Raising a lower bound with T1 and T2 operators, a few at a time: 6 electrons in 5 orbitals of diaziridine with its N2–N3 bond stretched to 2.00 Å, with one electron removed

Diaziridine (CH₄N₂, SMILES C1NN1, with its heavy atoms numbered from the left), with its N2–N3 bond stretched from 1.45 to 2.00 Å. Bond lengths in Å: C–N2, C–N3 1.45; N3–H7 1.02. We keep 6 electrons in 5 localized RHF/6-31G orbitals, and freeze the other 18. Filled in the mean field: 1 = σ(N3–H7), 2 = σ(C–N2–N3), 3 = sp(N3). Empty: 4 = σ*(N2–N3), 5 = σ*(N3–H7).

Let a_p and b_p remove an up and a down electron from orbital p, and E_pq = a_p†a_q + b_p†b_q. Then H = Σ h_pq E_pq + ½ Σ (pq|rs) (E_pq E_rs − δ_qr E_ps) is defined by these rounded integrals, with h_pq = h_qp and (pq|rs) = (qp|rs) = (rs|pq). Any others are set to zero. That can drop small repulsion integrals, apart from their mean field, which we add to h. With that and the rounding, this H is only a model of the active space. Energies are in millihartree.
h11 = −3391, h22 = −2686, h33 = −3178, h44 = −2419, h55 = −2286, h12 = −97, h13 = −210, h14 = 36, h15 = −454, h23 = −110, h24 = 586, h25 = −8, h34 = 36, h35 = −24, h45 = 11
(11|11) = 767, (11|22) = 400, (11|33) = 511, (11|44) = 429, (11|55) = 679, (22|22) = 498, (22|33) = 423, (22|44) = 496, (22|55) = 368, (33|33) = 776, (33|44) = 463, (33|55) = 487, (44|44) = 544, (44|55) = 395, (55|55) = 662
(12|12) = 21, (13|13) = 28, (14|14) = 27, (15|15) = 173, (23|23) = 32, (24|24) = 177, (25|25) = 10, (34|34) = 45, (35|35) = 34, (45|45) = 16
(11|12) = 6, (11|13) = 24, (11|14) = −6, (11|15) = 52, (11|24) = −149, (11|25) = 9, (11|34) = 7, (11|35) = 43, (22|12) = 18, (22|13) = 4, (22|14) = −18, (22|15) = 75, (22|23) = 20, (22|25) = 4, (22|34) = −26, (22|35) = −7, (22|45) = −5, (33|12) = −2, (33|13) = 23, (33|14) = 4, (33|15) = 143, (33|23) = 14, (33|24) = −174, (33|25) = −7, (33|35) = −24, (33|45) = 10, (44|12) = 11, (44|13) = 12, (44|14) = −11, (44|15) = 97, (44|23) = 12, (44|25) = 2, (44|34) = −18, (44|35) = −3, (55|12) = 2, (55|13) = 11, (55|14) = −3, (55|15) = 6, (55|23) = 2, (55|24) = −132, (55|25) = 8, (55|34) = 4, (55|35) = 35
(12|14) = −23, (12|15) = 4, (12|23) = 12, (12|25) = 11, (12|34) = −15, (12|45) = −15, (13|14) = 2, (13|15) = 20, (13|23) = −2, (13|24) = −11, (13|34) = 3, (13|35) = 23, (14|15) = −2, (14|23) = −14, (14|24) = −2, (14|25) = −14, (14|34) = 19, (14|45) = 18, (15|23) = 3, (15|24) = −59, (15|25) = −4, (15|35) = −14, (23|24) = −6, (23|25) = 5, (23|34) = −37, (23|35) = −5, (23|45) = −8, (24|34) = −7, (25|34) = −7, (25|35) = 3, (25|45) = −12, (34|35) = 5, (34|45) = 11

Here we take one electron away, and keep the same orbitals and geometry.

E₀ is the lowest energy of this finite-basis H for 5 electrons with total spin 1/2. ⟨H⟩ is linear in the moments γ_pq = ⟨E_pq⟩ and Γ(pq|rs) = ⟨E_pq E_rs⟩ − δ_qr γ_ps, the spin-free one- and two-electron reduced density matrices (RDMs). As H is real, we can take the state to be real, with γ_pq = γ_qp and Γ(pq|rs) = Γ(rs|pq) = Γ(qp|sr). Minimizing ⟨H⟩ over all values of the moments that meet a chosen set of necessary conditions is a semidefinite program, and gives a lower bound (the variational 2-RDM method, or bootstrap).

Our operators are the excitations E_pq, the triplet excitations M_pq = √6 b_p†a_q, the singlet pairs S_pq = b_q a_p + b_p a_q, the triplet pairs T_pq = √6 a_q a_p, the hole pairs S† and T†, and c_p = √2 a_p and c†. The square roots only clear fractions. Averaging a state over all directions of its spin leaves γ and Γ unchanged, so we always do so, for trial states too. Then γ and Γ determine the averages of our operators' products, through ⟨a_p†a_q⟩ = γ_pq/2, ⟨a_p†b_r†b_s a_q⟩ = [2Γ(pq|rs) + Γ(ps|rq)]/6 and ⟨a_p†a_r†a_s a_q⟩ = [Γ(pq|rs) − Γ(ps|rq)]/6, and the same with a and b exchanged.

The N-representability conditions that we impose are:
- Sum rules, two for the number of electrons and one for the total spin: Σ γ_pp = 5, Σ_r Γ(pq|rr) = 4γ_pq and Σ Γ(pq|qp) = −4.
- The square O†O has ⟨O†O⟩ ≥ 0 for every real combination O of the operators in a chosen basis, so that their moment matrix ⟨A†B⟩ is positive semidefinite. It has a block for each type of operator, and the constant 1 counts as type E. Complete blocks give the P (S, T), Q (S†, T†) and G (E, M) conditions.

For a cubic operator O, the three-body terms cancel in the anticommutator {O†, O} = O†O + OO†, which we take as its square. So ⟨{O†, O}⟩ ≥ 0 is one more condition on the same moments (Erdahl). Cubic operators in the basis get blocks of their own, with entries ⟨{A†, B}⟩. The blocks Ec and Ma hold the products E_pq c_r (spin 1/2) and M_pq a_r (spin 3/2), and if complete they give the T2 condition. Sc and Ta hold S_pq c_r (spin 1/2) and T_pq a_r (spin 3/2), and give T1. Not all are independent, as S_pq c_r + S_qr c_p + S_rp c_q = 0. As in the T2′ condition, block Ec can also take linear operators L′ and L″, through ⟨(O + L′)†(O + L′) + (O + L″)(O + L″)†⟩ ≥ 0.

This H is small enough to diagonalize, so we do that first. To make a trial state, we take the main kets of the exact lowest state, and optimize and round their amplitudes. This trial state, which we don't normalize, gives an upper bound. In its kets, pq creates the singlet pair a_p†b_q† + a_q†b_p†, pp creates a_p†b_p†, and a lone p creates a_p†.
ψ = 500|11 22 3⟩ − 188|22 33 1⟩ − 128|11 33 2⟩ − 120|11 24 3⟩ − 70|11 44 3⟩ + 46|15 22 3⟩ − 44|11 34 2⟩ + 38|24 33 1⟩ − 35|22 55 3⟩ + 29|33 44 1⟩ − 21|11 22 5⟩ + 16|11 22 4⟩ − 13|15 44 3⟩ + 12|24 55 3⟩ + 11|33 55 2⟩ + 10|22 35 1⟩ − 9|12 45 3⟩ + 8|14 22 3⟩ + 8|14 33 2⟩ + 7|11 33 4⟩ + 6|22 44 1⟩ + 6|23 44 1⟩ − 5|15 33 2⟩ − 5|15 33 4⟩ − 5|22 44 3⟩ − 4|11 25 3⟩ + 4|11 44 5⟩ + 4|12 33 5⟩ + 4|13 55 2⟩ − 4|24 33 5⟩ + 4|44 55 3⟩ − 3|11 55 3⟩ + 3|15 23 4⟩ + 3|22 34 1⟩ + 3|33 44 2⟩ + 3|33 44 5⟩ + 3|34 55 2⟩ + 2|11 24 5⟩ + 2|11 55 2⟩ − 2|14 22 5⟩ − 2|14 33 5⟩ + 2|14 35 2⟩ − 2|22 33 5⟩ + 2|23 55 1⟩ + 2|33 45 2⟩ − 2|33 55 4⟩ − 2|35 44 1⟩ − |12 55 4⟩
Its energy is U ≈ −10911.064, and its correlation energy, counted from the determinant of its most occupied natural orbitals, is 47. The orbitals hold 1.86, 1.84, 1.16, 0.11 and 0.02 electrons, each rounded separately. By the gap we mean U minus the lower bound, and by a gain or loss a rise or fall of the lower bound. We also use E₀ to judge our progress and decide when to stop.

We start with every linear and quadratic operator in the basis. The bound is then −10918.03.

At each step we look for single operators or small groups that would rule out the current minimizer, and shortlist them, mainly by cheap estimates that use ψ. We try each candidate by solving again, and keep the one that raises the bound most per operator. Those that we show or work through are picked afterwards: the winner, and a sample that favours large gains and violations. Choices are made before rounding, and ties or very near ties are broken arbitrarily. Gains, losses and computed bounds follow from the rounded gaps, so a very small gain or loss shows as zero. Moments, matrix entries, weights and other diagnostics are each rounded from unrounded values, so they can disagree in the last digits, or show as zero when small. Numbers are computed in floating point unless they are called proved. Proved bounds are rounded outwards, and the windows between them come from the printed numbers, as do percentages. By the minimizer we mean the optimal moments, taken near their analytic centre if they aren't unique.

In tables, O combines the new operators, and perhaps some already in the basis, so that its square has a negative average at the minimizer.

Steps 1 to 3, showing only what we keep:
step | gap | add | O | ⟨{O†, O}⟩ | in ψ | gain
1 | 6.97 | S22c3, S23c4, S34c2, S44c2 | S23c4 − S34c2 − 0.5 S44c2 − 0.1 S22c3 | −0.13 | 0.017 | 0.91
2 | 6.06 | S35c4 | S23c4 − 0.5 S44c2 − 0.17 S22c3 − 0.1 S35c4 | −0.0085 | 0.021 | 0.19
3 | 5.87 | T23a4 | T23a4 | −0.011 | 0.0027 | 0.23

The dual solution is a certificate: it writes ⟨H⟩ as the bound plus nonnegative terms, such as weighted squares. A term's slack is its value in ψ, so the slacks add up to the gap and show where the bound, or ψ, falls short. In a tight certificate, an operator's square can therefore have a large weight only if the operator nearly annihilates ψ. A certificate's split into squares isn't unique, so squares that we quote in different places can come from different splits.

Step 4. The gap is 5.64. We try 51 candidates, and show 8.
Terms with most slack, taking at most one from each block: the square of M15 − 0.83 M11 − 0.49 M55 − 0.34 M31 + … with weight 63 has 0.6; the square of E15 − 0.61 E14 − 0.45 E24 − 0.61 + … with weight 87 has 0.5.
(a) The minimizer has γ33 = 1.167 (1.161 in ψ) and γ44 = 0.1155 (0.1121 in ψ). For A = T23a4 and B = T13a5,
⟨{A†, A}⟩ = 6 − 3γ22 − 3γ33 − 3γ44 + Γ(22|33) + Γ(22|44) − Γ(23|32) − Γ(24|42) + Γ(33|44) − Γ(34|43) = 0
⟨{A†, B}⟩ = Γ(12|54) − Γ(14|52) = 0.0035, ⟨{B†, B}⟩ = 6 − 3γ11 − 3γ33 − 3γ55 + Γ(11|33) + Γ(11|55) − Γ(13|31) − Γ(15|51) + Γ(33|55) − Γ(35|53) = 0.004
So O = A − 0.6B has ⟨{O†, O}⟩ = −0.0028, against 0.0019 in ψ.
Adding T13a5 gains 0.03.
(b) The minimizer has γ33 = 1.167 (1.161 in ψ) and Γ(12|43) = −0.005 (0.009 in ψ; coefficient −30 in ⟨H⟩, counting every term with this moment). For A = S34c2, B = S23c4, C = S44c1 and D = S22c3,
⟨{A†, A}⟩ = 4 − 2γ22 − 2γ33 − 2γ44 + Γ(22|33) + Γ(22|44) + 2Γ(33|44) + 2Γ(34|43) = 0.0059
⟨{A†, B}⟩ = −2 + γ22 + γ33 + γ44 − Γ(22|33) − Γ(23|32) + Γ(24|42) − Γ(33|44) − Γ(34|43) = 0.0273, ⟨{B†, B}⟩ = 4 − 2γ22 − 2γ33 − 2γ44 + 2Γ(22|33) + Γ(22|44) + 2Γ(23|32) + Γ(33|44) = 0.187
⟨{A†, C}⟩ = 2Γ(12|43) = −0.009, ⟨{B†, C}⟩ = −2Γ(12|43) − 2Γ(13|42) = 0.197, ⟨{C†, C}⟩ = 8 − 4γ11 − 8γ44 + 4Γ(11|44) + 4Γ(44|44) = 0.63
⟨{A†, D}⟩ = 2γ24 − 2Γ(22|24) − 2Γ(23|34) − 2Γ(24|33) = 0.114, ⟨{B†, D}⟩ = 2γ24 − 2Γ(22|24) + 2Γ(23|34) = 0.689, ⟨{C†, D}⟩ = 0, ⟨{D†, D}⟩ = 8 − 8γ22 − 4γ33 + 4Γ(22|22) + 4Γ(22|33) = 3.91
So O = A − 0.9B + 0.3C + 0.13D has ⟨{O†, O}⟩ = −0.012, against 0.025 in ψ.
Adding S44c1 gains 0.18.
(c) The minimizer has Γ(22|22) = 1.701 (1.716 in ψ). For A = S22c4,
⟨{A†, A}⟩ = 8 − 8γ22 − 4γ44 + 4Γ(22|22) + 4Γ(22|44) = −0.009
So O = A has ⟨{O†, O}⟩ = −0.0090, against 0.0070 in ψ.
Adding S22c4 gains 0.09.
Gains from other candidates: M41a4, M42a5 and M51a5 → 0.18; S13c2 → 0.15; S23c1 → 0.04; S44c3 → 0.09; S55c4 → 0.05.
We keep S44c1, which takes three electrons from σ(N3–H7) and σ*(N2–N3).

Step 5. The gap is 5.46. We try 65 candidates, and show 5.
The off-diagonal moments that lower the minimizer's energy most, relative to ψ, are Γ(11|24) = −0.518 (−0.533 in ψ; coefficient −298 in ⟨H⟩), Γ(15|15) = −0.145 (−0.127 in ψ; coefficient 173 in ⟨H⟩), Γ(24|33) = −0.313 (−0.318 in ψ; coefficient −348 in ⟨H⟩) and Γ(15|24) = 0.064 (0.049 in ψ; coefficient −118 in ⟨H⟩).
Gains from some candidates: S12c4, S13c4 and S22c4 → 0.13; S13c2 → 0.12; S14c3 → 0.03; S22c4 → 0.08; T13a5 → 0.04.
A larger group can help where its members can't. So when progress is slow, we may also add many of a block's operators at once, and repeatedly drop those that the certificate needs least. Of the groups along the way that are small enough for one step (never over 14) and keep over 15% of the gain that the pruning starts with, we take the one that gains most per operator. Blocks that are hardly violated or lack fewer than four operators are left out. A dash means that the operators added gain too little to be worth pruning, or that pruning left no such group. In block Ec the pruning starts from only 64 of the missing operators.
block | lowest eigenvalue if complete | missing operators | gain from all | group left by pruning | its gain | per operator
Ec | −0.039 | 135 | 5.14 | – | – | –
Ma | −0.026 | 50 | 3.03 | M11a5, M13a5, M21a5, M23a5, M42a5, M51a5 | 0.52 | 0.087
Sc | −0.038 | 44 | 4.14 | S11c3, S11c5, S33c1, S35c1, S55c1, S55c2, S55c3 | 0.67 | 0.10
Ta | −0.0093 | 9 | 0.51 | T12a4, T12a5, T13a4, T13a5, T14a5, T23a5, T24a5, T34a5 | 0.47 | 0.059
We keep S13c2, which takes three electrons from σ(N3–H7), σ(C–N2–N3) and sp(N3).

Step 6. The gap is 5.34. We try 69 candidates, and show 7.
Slack in each block or other part of the certificate, leaving out any that rounds to zero: E 2.1, M 1.2, S 0.4, S† 0.6, T 0.2, T† 0.1, Sc 0.6, Ta 0.1.
Gains from some candidates: M11a5, M13a5, M42a5 and M51a5 → 0.33; S11c2 → 0.04; S11c5, S23c5 and S34c5 → 0.14; S22c4 → 0.07; S33c5 → 0.03; S55c4 → 0.08; T13a5 → 0.05.
We again add many operators at once and prune them. In block Ec the pruning starts from only 64 of the missing operators.
block | lowest eigenvalue if complete | missing operators | gain from all | group left by pruning | its gain | per operator
Ec | −0.035 | 135 | 5.02 | – | – | –
Ma | −0.026 | 50 | 2.92 | M11a5, M13a5, M21a5, M23a5, M42a5, M51a5 | 0.50 | 0.083
Sc | −0.037 | 43 | 4.02 | S11c3, S11c4, S11c5, S12c5, S13c5, S22c1, S22c4, S22c5, S24c1, S24c5, S35c1, S44c3, S44c5 | 1.46 | 0.11
Ta | −0.0091 | 9 | 0.49 | T12a4, T12a5, T13a4, T13a5, T14a5, T23a5, T24a5, T34a5 | 0.44 | 0.055
We keep S11c3, S11c4, S11c5, S12c5, S13c5, S22c1, S22c4, S22c5, S24c1, S24c5, S35c1, S44c3 and S44c5.

Step 7. The gap is 3.88. We try 42 candidates, and show 12.
Slack by part: E 1.10, M 0.96, S 0.25, S† 0.40, T 0.04, T† 0.12, Sc 0.95, Ta 0.06.
Terms with most slack: the square of M11 − 0.79 M15 + 0.39 M31 + 0.36 M24 + … with weight 58 has 0.5; the square of E15 − 0.49 E24 + 0.35 E33 − 0.49 + … with weight 335 has 0.45.
(a) The minimizer has Γ(34|43) = −0.099 (−0.091 in ψ; coefficient 45 in ⟨H⟩) and γ44 = 0.116 (0.112 in ψ). For A = S34c2, B = S12c4 and C = S24c1,
⟨{A†, A}⟩ = 4 − 2γ22 − 2γ33 − 2γ44 + Γ(22|33) + Γ(22|44) + 2Γ(33|44) + 2Γ(34|43) = 0.010
⟨{A†, B}⟩ = γ13 − Γ(12|23) − Γ(13|22) − Γ(13|44) − Γ(14|43) = −0.0079, ⟨{B†, B}⟩ = 4 − 2γ11 − 2γ22 − 2γ44 + 2Γ(11|22) + Γ(11|44) + 2Γ(12|21) + Γ(22|44) = 0.081
⟨{A†, C}⟩ = γ13 + Γ(12|23) − Γ(13|44) − Γ(14|43) = −0.017, ⟨{B†, C}⟩ = −2 + γ11 + γ22 + γ44 − Γ(11|22) − Γ(12|21) + Γ(14|41) − Γ(22|44) − Γ(24|42) = −0.136, ⟨{C†, C}⟩ = 4 − 2γ11 − 2γ22 − 2γ44 + Γ(11|22) + Γ(11|44) + 2Γ(22|44) + 2Γ(24|42) = 0.260
So O = A + 0.9B + 0.5C has ⟨{O†, O}⟩ = −0.013, against 0.015 in ψ.
Adding S12c4 gains 0.28.
(b) The minimizer has Γ(34|43) = −0.099 (−0.091 in ψ; coefficient 45 in ⟨H⟩) and γ44 = 0.116 (0.112 in ψ). For A = S34c2, B = S14c2 and C = S24c1,
⟨{A†, A}⟩ = 4 − 2γ22 − 2γ33 − 2γ44 + Γ(22|33) + Γ(22|44) + 2Γ(33|44) + 2Γ(34|43) = 0.010
⟨{A†, B}⟩ = −2γ13 + Γ(13|22) + 2Γ(13|44) + 2Γ(14|43) = 0.0248, ⟨{B†, B}⟩ = 4 − 2γ11 − 2γ22 − 2γ44 + Γ(11|22) + 2Γ(11|44) + 2Γ(14|41) + Γ(22|44) = 0.069
⟨{A†, C}⟩ = γ13 + Γ(12|23) − Γ(13|44) − Γ(14|43) = −0.017, ⟨{B†, C}⟩ = −2 + γ11 + γ22 + γ44 − Γ(11|44) + Γ(12|21) − Γ(14|41) − Γ(22|44) − Γ(24|42) = −0.124, ⟨{C†, C}⟩ = 4 − 2γ11 − 2γ22 − 2γ44 + Γ(11|22) + Γ(11|44) + 2Γ(22|44) + 2Γ(24|42) = 0.26
So O = A − 0.9B − 0.4C has ⟨{O†, O}⟩ = −0.013, against 0.015 in ψ.
Adding S14c2 gains 0.28.
(c) The minimizer has γ44 = 0.116 (0.112 in ψ) and Γ(23|32) = −0.992 (−1.003 in ψ; coefficient 32 in ⟨H⟩). For A = T13a5 and B = T23a4,
⟨{A†, A}⟩ = 6 − 3γ11 − 3γ33 − 3γ55 + Γ(11|33) + Γ(11|55) − Γ(13|31) − Γ(15|51) + Γ(33|55) − Γ(35|53) = −0.002
⟨{A†, B}⟩ = Γ(12|54) − Γ(14|52) = 0.0040, ⟨{B†, B}⟩ = 6 − 3γ22 − 3γ33 − 3γ44 + Γ(22|33) + Γ(22|44) − Γ(23|32) − Γ(24|42) + Γ(33|44) − Γ(34|43) = 0
So O = A − 0.8B has ⟨{O†, O}⟩ = −0.0084, against 0.0022 in ψ.
Adding T13a5 gains 0.18.
Gains from other candidates: S11c2, S33c2 and S35c2 → 0.16; S23c1 → 0.02; S33c5 → 0.04; S34c5 → 0.14; S35c2 → 0.01; S45c3 → 0.14; S55c1 → 0.05; S55c2 → 0.06; T13a4 → 0.02.
We keep S12c4, which takes three electrons from σ(N3–H7), σ(C–N2–N3) and σ*(N2–N3). To see why S12c4 and S22c1 go together, note that S12c4|11 24 3⟩ = −0.5 S22c1|11 22 3⟩. These kets have amplitudes −120 and 500 in ψ, so they cancel in S12c4 − 0.12 S22c1. Its square averages to 0.027 in ψ, against 0.086 for S12c4 alone. The new certificate has S12c4 in the square of S11c5 − 0.63 S34c2 − 0.61 S12c4 + 0.37 S22c5 + …, with weight 25, and its cross terms with S12c4 supply −22 of the coefficient −30 of Γ(12|45) in ⟨H⟩.

Step 8. The gap is 3.60. We try 36 candidates, and show 7.
The minimizer has γ44 = 0.1152 (0.1121 in ψ) and γ55 = 0.0259 (0.0239 in ψ). For A = T14a5, B = T23a4 and C = T34a5,
⟨{A†, A}⟩ = 6 − 3γ11 − 3γ44 − 3γ55 + Γ(11|44) + Γ(11|55) − Γ(14|41) − Γ(15|51) + Γ(44|55) − Γ(45|54) = 0.3240
⟨{A†, B}⟩ = −Γ(12|53) + Γ(13|52) = −0.0031, ⟨{B†, B}⟩ = 6 − 3γ22 − 3γ33 − 3γ44 + Γ(22|33) + Γ(22|44) − Γ(23|32) − Γ(24|42) + Γ(33|44) − Γ(34|43) = 0.0001
⟨{A†, C}⟩ = −3γ13 + Γ(13|44) + Γ(13|55) − Γ(14|43) − Γ(15|53) = −0.8771, ⟨{B†, C}⟩ = −3γ25 − Γ(23|35) − Γ(24|45) + Γ(25|33) + Γ(25|44) = 0.0131, ⟨{C†, C}⟩ = 6 − 3γ33 − 3γ44 − 3γ55 + Γ(33|44) + Γ(33|55) − Γ(34|43) − Γ(35|53) + Γ(44|55) − Γ(45|54) = 2.365
So O = A − 0.7B + 0.37C has ⟨{O†, O}⟩ = −0.0037, against 0.0070 in ψ.
Adding T14a5 and T34a5 gains 0.00.
Other candidates:
add | O | ⟨{O†, O}⟩ | in ψ | gain
S25c4 | S25c4 + 0.9 S12c4 − 0.8 S22c5 + 0.8 S34c2 + 0.24 S35c4 − 0.06 S22c1 | −0.014 | 0.031 | 0.16
S34c5 | S11c5 + 0.5 S24c5 + 0.15 S34c5 − 0.07 S44c5 + 0.04 S11c3 | −0.0026 | 0.0070 | 0.17
S45c1 | S11c5 + 0.5 S24c5 + 0.4 S45c1 − 0.15 S35c4 − 0.08 S44c5 + 0.04 S11c3 | −0.0044 | 0.0078 | 0.14
S45c2 | S34c2 − 0.8 S45c2 − 0.7 S24c5 − 0.3 S22c5 − 0.2 S23c4 + 0.2 S35c4 | −0.0059 | 0.018 | 0.16
S45c3 | S11c5 + 0.5 S24c5 − 0.15 S35c4 − 0.15 S45c3 − 0.07 S44c5 + 0.04 S11c3 | −0.0026 | 0.0070 | 0.17
T13a5 | T23a4 − 0.8 T13a5 | −0.0037 | 0.0021 | 0.03
We keep S34c5, which takes three electrons from sp(N3), σ*(N2–N3) and σ*(N3–H7).

Step 9. The gap is 3.43. We try 38 candidates, and show 5.
Gains from some candidates: S14c5 and S45c1 → 0.27; S23c5 → 0.11; S25c4 → 0.10; S33c5 → 0.07; T13a5 → 0.02.
We again add many operators at once and prune them. In block Ec the pruning starts from only 64 of the missing operators.
block | lowest eigenvalue if complete | missing operators | gain from all | group left by pruning | its gain | per operator
Ec | −0.025 | 135 | 3.11 | – | – | –
Ma | −0.017 | 50 | 1.58 | M11a3, M11a5, M12a5, M13a5, M21a4, M31a3, M31a5, M33a5, M42a5, M43a4, M51a3, M51a5 | 0.51 | 0.043
Sc | −0.024 | 28 | 2.11 | S14c5, S25c3, S55c4 | 0.42 | 0.14
Ta | −0.0085 | 9 | 0.39 | T12a4, T12a5, T13a4, T13a5, T14a5, T23a5, T24a5, T34a5 | 0.38 | 0.048
We keep S14c5, S25c3 and S55c4.
Along the way we also measured S14c5 and S55c4 together, which would have gained 0.29. That is more per operator than our choice, but we passed them over for gaining too little in all.

Step 10. The gap is 3.01. We try 37 candidates, and show 7.
The minimizer has γ44 = 0.1151 (0.1121 in ψ) and Γ(23|32) = −0.997 (−1.003 in ψ; coefficient 32 in ⟨H⟩). For A = T23a4 and B = T13a5,
⟨{A†, A}⟩ = 6 − 3γ22 − 3γ33 − 3γ44 + Γ(22|33) + Γ(22|44) − Γ(23|32) − Γ(24|42) + Γ(33|44) − Γ(34|43) = 0
⟨{A†, B}⟩ = Γ(12|54) − Γ(14|52) = 0.0024, ⟨{B†, B}⟩ = 6 − 3γ11 − 3γ33 − 3γ55 + Γ(11|33) + Γ(11|55) − Γ(13|31) − Γ(15|51) + Γ(33|55) − Γ(35|53) = 0.0016
So O = A − 0.7B has ⟨{O†, O}⟩ = −0.0026, against 0.0019 in ψ.
Adding T13a5 gains 0.03.
Other candidates:
add | O | ⟨{O†, O}⟩ | in ψ | gain
S12c3, S15c4, S25c1 | S25c1 − 0.5 S12c5 + 0.4 S15c4 + 0.4 S25c3 + 0.14 S35c4 − 0.1 S12c3 | −0.012 | 0.014 | 0.58
S12c3, S25c1 | S25c1 − 0.6 S12c5 + 0.4 S25c3 − 0.1 S12c3 − 0.02 S55c4 | −0.0074 | 0.015 | 0.39
S25c1 | S25c1 − 0.6 S12c5 − 0.4 S35c1 + 0.36 S25c3 + 0.08 S24c5 − 0.02 S55c4 | −0.0015 | 0.023 | 0.13
S25c1, S45c1 | S25c1 − 0.8 S45c1 + 0.3 S25c3 + 0.3 S34c5 + 0.3 S35c4 | −0.0084 | 0.017 | 0.32
S25c4 | S25c4 + 0.9 S34c2 − 0.7 S22c5 + 0.5 S12c4 + 0.26 S35c4 − 0.05 S22c3 | −0.0042 | 0.023 | 0.16
S55c2 | S13c5 − 0.5 S35c1 − 0.16 S24c5 + 0.05 S44c5 + 0.05 S55c2 + 0.04 S11c3 | −0.00092 | 0.0073 | 0.09
We keep S12c3, S15c4 and S25c1.

Step 11. The gap is 2.427. We try 22 candidates, and show 6.
The minimizer has γ55 = 0.0253 (0.0239 in ψ). For A = S13c5, B = S11c3, C = S55c3 and D = S44c5,
⟨{A†, A}⟩ = 4 − 2γ11 − 2γ33 − 2γ55 + 2Γ(11|33) + Γ(11|55) + 2Γ(13|31) + Γ(33|55) = 0.01959
⟨{A†, B}⟩ = 2γ15 − 2Γ(11|15) + 2Γ(13|35) = −0.2017, ⟨{B†, B}⟩ = 8 − 8γ11 − 4γ33 + 4Γ(11|11) + 4Γ(11|33) = 3.68
⟨{A†, C}⟩ = 2γ15 − 2Γ(13|35) − 2Γ(15|33) − 2Γ(15|55) = 0.1950, ⟨{B†, C}⟩ = 4Γ(15|15) = −0.54, ⟨{C†, C}⟩ = 8 − 4γ33 − 8γ55 + 4Γ(33|55) + 4Γ(55|55) = 3.30
⟨{A†, D}⟩ = 4Γ(14|34) = −0.099, ⟨{B†, D}⟩ = 0, ⟨{C†, D}⟩ = −4Γ(34|54) = 0.00, ⟨{D†, D}⟩ = 8 − 8γ44 − 4γ55 + 4Γ(44|44) + 4Γ(44|55) = 7.17
So O = A + 0.05B − 0.05C + 0.01D has ⟨{O†, O}⟩ = −0.0012, against 0.0044 in ψ.
Adding S55c3 gains 0.126.
Gains from other candidates: S25c4 → 0.061; S33c4 → 0.096; S35c2 → 0.121; S45c2 → 0.061; S55c2 → 0.125.
We keep S55c3, which takes three electrons from sp(N3) and σ*(N3–H7).

Step 12. The gap is 2.301. We try 22 candidates, and show 1.
Off the diagonal, the energy is lowered most by Γ(15|15) = −0.136 (−0.127 in ψ; coefficient 173 in ⟨H⟩), Γ(11|24) = −0.529 (−0.533 in ψ; coefficient −298 in ⟨H⟩), Γ(15|33) = 0.1219 (0.1252 in ψ; coefficient 286 in ⟨H⟩) and Γ(15|24) = 0.055 (0.049 in ψ; coefficient −118 in ⟨H⟩).
add | O | ⟨{O†, O}⟩ | in ψ | gain
S23c5 | S11c5 − 0.2 S23c5 + 0.1 S34c5 + 0.08 S24c5 + 0.04 S11c3 | −0.00079 | 0.0033 | 0.148
We keep S23c5, which takes three electrons from σ(C–N2–N3), sp(N3) and σ*(N3–H7).

Step 13. The gap is 2.153. We try 20 candidates, and show 2.
Slack by part: E 0.53, M 0.38, S 0.19, S† 0.16, Sc 0.89.
Terms with most slack: the square of E15 + 0.55 E33 + 0.39 E44 − 1.13 + … with weight 264 has 0.34; the square of S23c4 + 0.97 S11c5 + 0.93 S14c5 + 0.8 S13c5 + … with weight 21 has 0.31; the square of M15 − 0.61 M11 − 0.26 M31 − 0.18 M55 + … with weight 87 has 0.27.
add | O | ⟨{O†, O}⟩ | in ψ | gain
S55c1 | (no short one found with round coefficients and a sizeable violation) | – | – | 0.143
T13a5, T14a5, T34a5 | T13a5 + 0.9 T14a5 + 0.34 T34a5 | −0.0017 | 0.0051 | 0.002
We keep S55c1, which takes three electrons from σ(N3–H7) and σ*(N3–H7). The new certificate has S55c1 in the square of S14c5 − 0.7 S55c1 + 0.52 S44c2 − 0.5 S23c4 + …, with weight 28.

Step 14. The gap is 2.010. We try 17 candidates, and show 2.
add | O | ⟨{O†, O}⟩ | in ψ | gain
S14c3 | (no short one found with round coefficients and a sizeable violation) | – | – | 0.121
T13a5, T14a5, T34a5 | T13a5 + 0.8 T14a5 + 0.3 T34a5 | −0.0013 | 0.0043 | 0.002
We keep S14c3, which takes three electrons from σ(N3–H7), sp(N3) and σ*(N2–N3).

Step 15. The gap is 1.889. We try 20 candidates, and show 3.
add | O | ⟨{O†, O}⟩ | in ψ | gain
S11c2 | (no short one found with round coefficients and a sizeable violation) | – | – | 0.101
T13a5, T14a5, T24a5 | T13a5 − 0.4 T24a5 + 0.3 T14a5 | −0.00064 | 0.0057 | 0.001
T13a5, T14a5, T34a5 | T14a5 + 0.9 T13a5 + 0.37 T34a5 | −0.0061 | 0.0051 | 0.017
We keep S11c2, which takes three electrons from σ(N3–H7) and σ(C–N2–N3). Note that S25c1|15 22 3⟩ = −0.5 S11c2|11 22 3⟩. These kets have amplitudes 46 and 500 in ψ, so they cancel in S25c1 + 0.046 S11c2. Its square averages to 0.018 in ψ, against 0.028 for S25c1 alone.

Step 16. The gap is 1.788. We try 16 candidates, and show 3.
add | O | ⟨{O†, O}⟩ | in ψ | gain
S55c2 | (no short one found with round coefficients and a sizeable violation) | – | – | 0.103
T13a4, T14a5, T34a5 | T14a5 + 0.37 T34a5 − 0.1 T13a4 | −0.0015 | 0.0040 | 0.007
T13a5, T14a5, T34a5 | T14a5 + 0.8 T13a5 + 0.37 T34a5 | −0.0065 | 0.0049 | 0.021
We keep S55c2, which takes three electrons from σ(C–N2–N3) and σ*(N3–H7).

Step 17. The gap is 1.685. We try 14 candidates, and show 6.
Off the diagonal, the energy is lowered most by Γ(11|24) = −0.529 (−0.533 in ψ; coefficient −298 in ⟨H⟩), Γ(15|15) = −0.133 (−0.127 in ψ; coefficient 173 in ⟨H⟩), Γ(15|33) = 0.1227 (0.1252 in ψ; coefficient 286 in ⟨H⟩) and Γ(15|24) = 0.055 (0.049 in ψ; coefficient −118 in ⟨H⟩).
Gains from some candidates: S13c4 and S33c1 → 0.071; S25c4 → 0.067; S33c1 → 0.037; S33c2 → 0.054; S33c4 → 0.041; T13a5, T14a5 and T34a5 → 0.011.
We again add many operators at once and prune them. In block Ec the pruning starts from only 64 of the missing operators.
block | lowest eigenvalue if complete | missing operators | gain from all | group left by pruning | its gain | per operator
Ec | −0.013 | 135 | 1.368 | – | – | –
Ma | −0.0051 | 50 | 0.279 | M11a3, M11a5, M12a5, M13a5, M21a4, M23a4, M31a3, M31a5, M33a5, M41a2, M42a5, M51a5, M53a5 | 0.098 | 0.0075
Sc | −0.0087 | 16 | 0.369 | S25c4, S33c2, S33c4, S33c5, S34c1 | 0.348 | 0.070
Ta | −0.0038 | 9 | 0.072 | – | – | –
We keep S25c4, S33c2, S33c4, S33c5 and S34c1.

Step 18. The gap is 1.337. We try 6 candidates, and show 1.
Slack by part: E 0.25, M 0.11, S 0.12, S† 0.08, T 0.08, Sc 0.70.
Terms with most slack: the square of E15 − 0.58 E24 + 0.26 E33 − 0.23 + … with weight 235 has 0.23; the square of S11c5 + 0.69 S25c1 + 0.58 S13c5 − 0.48 S22c4 + … with weight 45 has 0.20; the square of M15 + 0.36 M35 − 0.17 M11 − 0.1 M31 + … with weight 156 has 0.10.
Gains from some candidates: S33c1 → 0.021.
We keep S33c1, which takes three electrons from σ(N3–H7) and sp(N3).

At steps 1, 2 and 18 we also tried adding many operators at once and pruning them, but got no better small group. With 41 operators added, the bound is −10912.380 and the gap is 1.316. We stop here, after trying two more steps and undoing them, because they gain little per operator. The first one's best candidate, T12a5, T13a4, T14a5, T23a5 and T34a5, would gain 0.027, which is only 0.0054 per operator. Adding many operators at once and pruning them gives no better small group.

Gains from completing one block: Ec → 1.018; Ma → 0.143; Sc → 0.000; Ta → 0.039.
Completing every cubic block would leave a gap of 0.298.

To see which of the first 17 choices still matter, we take each out of the final basis in turn:
operators | gain when added | loss if removed now
S22c3, S23c4, S34c2, S44c2 | 0.91 | 2.30
S35c4 | 0.19 | 0.176
T23a4 | 0.23 | 0.000
S44c1 | 0.18 | 0.063
S13c2 | 0.12 | 0.043
S11c3, S11c4, S11c5, S12c5, S13c5, S22c1, S22c4, S22c5, S24c1, S24c5, S35c1, S44c3, S44c5 | 1.46 | 2.96
S12c4 | 0.28 | 0.455
S34c5 | 0.17 | 0.239
S14c5, S25c3, S55c4 | 0.42 | 0.673
S12c3, S15c4, S25c1 | 0.58 | 0.402
S55c3 | 0.126 | 0.108
S23c5 | 0.148 | 0.049
S55c1 | 0.143 | 0.126
S14c3 | 0.121 | 0.123
S11c2 | 0.101 | 0.065
S55c2 | 0.103 | 0.094
S25c4, S33c2, S33c4, S33c5, S34c1 | 0.348 | 0.332

The sum-of-squares certificate for the conditions that we chose, rounded to rational numbers and verified in exact arithmetic, proves E₀ ≥ −10912.381. These are some of its main squares:
weight | operator | slack
77 | S15c4 + 0.43 S35c4 + 0.3 S25c1 + 0.3 S14c5 + … | 0.07
62 | S11c5 − 0.43 S34c2 − 0.4 S22c4 + 0.34 S23c4 + … | 0.16
57 | S14c5 − 0.41 S12c5 + 0.38 S34c5 − 0.33 S25c1 + … | 0.05
46 | S25c1 + 0.75 S12c5 + 0.34 S25c3 + 0.29 S34c2 + … | 0.09
32 | S35c1 + 0.6 S12c5 − 0.48 S13c5 + 0.4 S55c1 + … | 0.08
25 | S24c1 + 0.57 S24c5 + 0.54 S22c5 − 0.47 S23c4 + … | 0.06
Note that (S14c5)†|22 33 1⟩ = (S34c5)†|11 22 3⟩. These kets have amplitudes −188 and 500 in ψ, so they cancel in the adjoint of S14c5 + 0.38 S34c5. Its square averages to 0.015 in ψ, against 0.23 for S14c5 alone.
Since S25c1 takes an electron from the nearly empty σ*(N3–H7), and its adjoint puts an electron into the nearly full σ(N3–H7), both nearly annihilate ψ, and its square averages to only 0.028 there.
Since S35c1 takes an electron from the nearly empty σ*(N3–H7), and its adjoint puts an electron into the nearly full σ(N3–H7), both nearly annihilate ψ, and its square averages to only 0.0064 there.

With the trial state, we have proved −10912.381 ≤ E₀ ≤ −10911.063, a window of 1.318, or 2.8% of ψ's correlation energy. Our earlier diagonalization gave E₀ ≈ −10911.200, so the lower bound is off by 1.181 and the upper by 0.137.